Gap of a frustration-free condensate with 3 modes

N bosons with annihilators a, b, c have the Hamiltonian H/N, where H = B₁†B₁ + B₂†B₂ + B₃†B₃ + 2B₄†B₄ + B₅†B₅ + 2B₆†B₆ and
B₁ = a² − ac
B₂ = ab − ac
B₃ = ab − bc
B₄ = ab − c²
B₅ = ac − bc
B₆ = b² − bc
Bound the least nonzero level Δ as N → ∞.

All bounds are rounded outwards (lower ones down, upper ones up). The percentage width comes from the printed bounds.

H is a sum of positive terms hᵢⱼ, one for each pair of particles. On monomials in the creation operators it acts by differentiation, and is an integer matrix. Two particles: H = [[2,0,−1,0,0,0], [0,4,−1,0,−1,−4], [−2,−1,3,0,−1,0], [0,0,0,4,−2,0], [0,−1,−1,−4,4,0], [0,−2,0,0,0,4]] on a²,ab,ac,b²,bc,c². So a pair term has norm at most 7.373.

Upper bounds. A condensate φ on which every B vanishes has zero energy. Move one boson to an eigenvector of the weighted sum of ∇B∇Bᵀ/|φ|². That state is an eigenstate of H/N up to an error of order 1/√N, so each nonzero eigenvalue x is at least Δ. For example, by amplitudes a:b:c,
1:1:1 has [[5,1,−6], [1,6,−7], [−6,−7,13]]/3, x(3x² − 24x + 29) = 0, so Δ ≤ (12 − √57)/3 ≤ 1.48339.

Lower bounds. H² sums products of pair terms that coincide (≥ 0), share one particle (T) or are disjoint (R ≥ 0). If T + tR ≥ κH for n particles and some fixed t, averaging over the n-subsets of N particles gives T + tR(n − 3)/(N − 3) ≥ κH(N − 2)/(n − 2). For large N the left side is at most H², so Δ ≥ κ/(n − 2). For n = 3, κ is the least generalized eigenvalue away from the zero mode. On the class of connected states on which H acts:
a³,a²b,a²c,ab²,abc,ac²,b³,b²c,bc²,c³: H = [[6,0,−2,0,0,0,0,0,0,0], [0,10,−2,0,−2,−4,0,0,0,0], [−6,−2,8,0,−1,−2,0,0,0,0], [0,0,0,12,−3,0,0,−2,−4,0], [0,−4,−2,−6,11,−2,0,−2,−2,−12], [0,−4,−2,0,−1,10,0,0,−2,0], [0,0,0,0,0,0,12,−4,0,0], [0,0,0,−2,−1,0,−12,12,−4,0], [0,0,0,−4,−1,−2,0,−4,12,0], [0,0,0,0,−2,0,0,0,0,12]], T = [[30,2,−18,0,1,4,0,0,0,0], [6,70,−12,6,−24,−40,0,2,12,24], [−54,−12,54,2,−8,−20,0,2,4,12], [0,6,2,106,−41,14,12,−12,−50,36], [6,−48,−16,−82,114,−10,12,−18,0,−180], [12,−40,−20,14,−5,76,0,6,−30,0], [0,0,0,4,2,0,120,−64,16,0], [0,2,2,−12,−9,6,−192,138,−58,12], [0,12,4,−50,0,−30,48,−58,106,0], [0,8,4,12,−30,0,0,4,0,96]], κ = 1.403
So Δ ≥ 1.40.

Lower bounds on Δ as n grows. Knabe's version uses only the n-particle gap ε and the pair term's norm, and the other columns are κ/(n − 2):
n | largest matrix | gap ε of H ≥ | Knabe (ε − 7.373)/(n − 2) | t = 0 | t = 1 | t = 100 | seconds
3 | 10 | 2.861 | none | 1.402 | 1.402 | 1.402 | 0.02
4 | 15 | 4.345 | none | 1.407 | 1.423 | 1.4805 | 0.03
5 | 21 | 5.829 | none | 1.409 | 1.435 | 1.4819 | 0.03
7 | 36 | 8.796 | 0.2846 | 1.412 | 1.448 | 1.48267 | 0.04
10 | 66 | 13.24 | 0.733 | 1.413 | 1.459 | 1.48298 | 0.04
15 | 136 | 20.66 | 1.02 | 1.414 | 1.467 | 1.48315 | 0.09
25 | 351 | 35.49 | 1.22 | 1.415 | 1.4736 | 1.48324 | 0.7

So 1.48324 ≤ Δ ≤ 1.48339, a width of 0.010% of the upper bound. A worst state (uncertified) at n = 25, t = 100 has mean composition 34:34:32%, against 33:33:33% (100% in all before rounding) for the best condensate above.